Seven s and d bosons between the U(5) and O(6) limits: the lowest L = 2 level

In the interacting boson model of a nucleus, seven bosons occupy one s and five d states. With n_d the number of d bosons, d̃_m = (−1)^m d_(−m) and T_k = [d† × d̃] coupled to rank k,
H = 35 n_d − Q·Q, Q = d†s + s†d̃,
in units of the quadrupole strength. Bound E, the lowest energy with angular momentum L = 2.

After allowing for any numerical error, bounds are rounded outwards (lower ones down, upper ones up), and gaps come from the printed numbers. In the pair matrices, diagonal elements are rounded down, and the others away from zero.

Q is a generator of O(6), and Q·Q = σ(σ + 4) − τ(τ + 3) in the labels of O(6) and O(5). So at L = 2, H = f − σ(σ + 4), with f = 35 n_d + τ(τ + 3), and E is at least the sum of the parts' minima. This L allows τ = 1, 2, 4, 5, 7 with n_d = τ, τ + 2, …, and f is least at n_d = 1, τ = 1. With σ ≤ 7, E ≥ 39 − 77 ≥ −38.00. The two parts both conserve τ, and together are tridiagonal in n_d, since σ(σ + 4) = 7·11 − P†P with P = d̃·d̃ − s². At τ = 1 the diagonal is (−8, 58, 140, 238) and the off-diagonal −(√420, √432, √132), with no eigenvalue below −14.07. Next, τ = 2 has none below 18.33, τ = 4 none below 95.29 and τ = 5 none below 139.39, nor does the remaining τ. So E ≥ −14.07, which is sharp up to rounding, as these matrices are all of H.

H is also a sum over 21 pairs, once one-body terms are shared among 6 partners. On the pair states (s², d²) of spin 0, (sd, d²) of spin 2 and d² of spin 4, the pair Hamiltonian, rounded so that its lowest eigenvalues can only fall, is [−1.6667, −4.4722; −4.4722, 11.3333], [2.8333, 0; 0, 11.3333] and 11.3333, with lowest eigenvalues ≥ −3.0567, 2.8333 and 11.3333. So E ≥ 21·(−3.0567) ≥ −64.20. Fixing ⟨L·L⟩ = 6 gives −42.06. That optimum is no state, since its unrounded moments give ⟨T₃·T₃⟩ ≈ −0.46.

Squares of one-body operators can't be negative, so they can be subtracted from H first, as can any multiple of L·L − 6, which vanishes in this sector. The best choice, rounded, is O₁†·O₁ + 1.24 (L·L − 6), with O₁ = −0.3 d†s + 1.7 s†d̃. The pair matrices become [−1.4624, −2.1914; −2.1914, 23.1242], [−1.5891, 0; 0, 15.6842] and −1.6758, with lowest eigenvalues ≥ −1.6562, −1.5891 and −1.6758. So E ≥ 21·(−1.6758) ≥ −35.20. Unrounded, the bound is −34.63. Reoptimized, it falls to −40.52 without the squares of rank 2, while any other one kind can be left out to these digits.

The lowest L = 2 states of the three symmetry limits, and diagonalization (64 states), give upper bounds. The relaxations' moments are uncertified.
source | bound on E | ⟨n_d⟩ | ⟨n_d²⟩ | ⟨Q·Q⟩
U(5) vibrator | ≤ −7.99 | 1.00 | 1.00 | 43.00
O(6) γ-soft rotor | ≤ 27.63 | 2.87 | 10.11 | 73.00
SU(3) rotor | ≤ 92.73 | 4.38 | 20.94 | 60.73
diagonalization | ≤ −14.06 | 1.17 | 1.68 | 54.90
with squares (20 ms) | ≥ −34.63 | 0.40 | 1.88 | 48.60
pairs and L·L (20 ms) | ≥ −42.06 | 0.54 | 3.80 | 61.05
So −14.07 ≤ E ≤ −14.06, with the lower bound from the tridiagonal matrices. Relative to the quadrupole energy 54.90, the gaps are 44% for the separate Casimirs, 51% for pairs with ⟨L·L⟩ fixed and 37% with squares. Those last two fix only the mean of L·L, and mixing 1/35 of the true L = 14 level into the L = 0 one meets that at the energy (1/35)·238.00 + (34/35)·(−41.90) ≈ −33.90, which no positivity condition could exclude.

Two lower bounds and the upper bound, for even L up to 8:
L | tridiagonal | with squares | E ≤
0 | −41.91 | −41.96 | −41.90
2 | −14.07 | −34.63 | −14.06
4 | 18.33 | −17.32 | 18.34
6 | 54.87 | 10.02 | 54.88
8 | 95.29 | 49.05 | 95.30
E(2) − E(0) lies between 27.83 and 27.85, and the ratio [E(4) − E(0)]/[E(2) − E(0)] between 2.16 and 2.17, which excludes a harmonic vibrator's 2 and a rigid rotor's 10/3.